Seven s and d bosons between the U(5), O(6) and SU(3) limits: the lowest L = 0 level

In the interacting boson model of a nucleus, seven bosons occupy one s and five d states. With n_d the number of d bosons, d̃_m = (−1)^m d_(−m) and T_k = [d† × d̃] coupled to rank k,
H = 14 n_d − Q·Q − n_d², Q = d†s + s†d̃ − 0.8 (√7/2) T₂,
in units of the quadrupole strength. Bound E, the lowest energy with angular momentum L = 0.

After allowing for any numerical error, bounds are rounded outwards (lower ones down, upper ones up), and gaps come from the printed numbers. In the pair matrices, diagonal elements are rounded down, and the others away from zero.

Q = 0.2 Q′ + 0.8 Q″ mixes generators of O(6) and SU(3), so Q·Q = 0.2 Q′·Q′ + 0.8 Q″·Q″ − 0.28 T₂·T₂. In the labels σ of O(6) and τ of O(5), Q′·Q′ = σ(σ + 4) − τ(τ + 3), while Q″·Q″ = C/2 − 3L(L + 1)/8 with the SU(3) Casimir C = λ² + μ² + λμ + 3λ + 3μ, and T₂·T₂ = [4n_d(n_d + 5) − 4τ(τ + 3) + L(L + 1)]/14. So at L = 0, H = f − 0.2 σ(σ + 4) − 0.4 C, with f = 14.4 n_d − 0.92 n_d² + 0.12 τ(τ + 3), and E is at least the sum of the parts' minima. This L allows τ = 0, 3, 6 with n_d = τ, τ + 2, …, and f is least at n_d = 0, τ = 0. With σ ≤ 7 and C ≤ 14·17 (at λ = 14, μ = 0), E ≥ 0 − 15.4 − 95.2 ≥ −110.60. The first two parts both conserve τ, and together are tridiagonal in n_d, since σ(σ + 4) = 7·11 − P†P with P = d̃·d̃ − s². At τ = 0 the diagonal is (−7, 15.72, 34.28, 48.68) and the off-diagonal −0.2·(√420, √560, √324), with no eigenvalue below −7.74. Next, τ = 3 has none below 23.45 and τ = 6 none below 44.36. So E ≥ −7.74 − 95.2 ≥ −102.94.

H is also a sum over 21 pairs, once one-body terms are shared among 6 partners. On the pair states (s², d²) of spin 0, (sd, d²) of spin 2 and d² of spin 4, the pair Hamiltonian, rounded so that its lowest eigenvalues can only fall, is [−1.6667, −4.4722; −4.4722, −0.6134], [−1.02, 2.9934; 2.9934, 2.1066] and 0.9866, with lowest eigenvalues ≥ −5.6432, −2.8338 and 0.9866. So E ≥ 21·(−5.6432) ≥ −118.51. Fixing ⟨L·L⟩ = 0 gives −84.75. That optimum is no state, since its unrounded moments give ⟨|d†s − s†d̃|²⟩ ≈ −39 and ⟨T₃·T₃⟩ ≈ −6.3.

Squares of one-body operators can't be negative, so they can be subtracted from H first, as can any multiple of L·L, which vanishes in this sector. The best choice, rounded, is O₁†·O₁ + 0.426 L·L, with O₁ = −0.39 d†s + 0.69 s†d̃ + 0.16 (√7/2) T₂. The pair matrices become [−1.9202, −3.2687; −3.2687, 3.3834], [−2.2878, 2.9036; 2.9036, 3.6562] and −3.4726, with lowest eigenvalues ≥ −3.4775, −3.4708 and −3.4726. So E ≥ 21·(−3.4775) ≥ −73.03. Unrounded, the bound is −72.96. Reoptimized, it falls to −77.24 without the squares of rank 2, while any other one kind can be left out to these digits.

The lowest L = 0 states of the three symmetry limits, and diagonalization (72 states), give upper bounds. The relaxations' moments are uncertified.
source | bound on E | ⟨n_d⟩ | ⟨n_d²⟩ | ⟨Q·Q⟩
U(5) vibrator | ≤ −34.99 | 0 | 0 | 35.00
O(6) γ-soft rotor | ≤ −56.32 | 2.63 | 9.00 | 84.08
SU(3) rotor | ≤ −65.09 | 4.31 | 20.36 | 105.04
diagonalization | ≤ −70.73 | 2.98 | 11.39 | 101.00
with squares (30 ms) | ≥ −72.96 | 2.94 | 12.45 | 101.65
pairs and L·L (20 ms) | ≥ −84.75 | 2.52 | 17.61 | 102.35
So −72.96 ≤ E ≤ −70.73, with the lower bound from the unrounded squares, which aren't printed. Relative to the quadrupole energy 101.00, the gaps are 39% for the separate Casimirs, 32% for the tridiagonal bound, 14% for pairs with ⟨L·L⟩ fixed and 2.2% with squares.

Two lower bounds and the upper bound, for even L up to 8:
L | tridiagonal | with squares | E ≤
0 | −102.94 | −72.96 | −70.73
2 | −89.53 | −70.40 | −67.09
4 | −74.64 | −64.40 | −59.51
6 | −58.31 | −54.92 | −48.55
8 | −40.55 | −41.94 | −34.69
E(2) − E(0) lies between 0.33 and 5.87, and the ratio [E(4) − E(0)]/[E(2) − E(0)] between 1.45 and 34.00.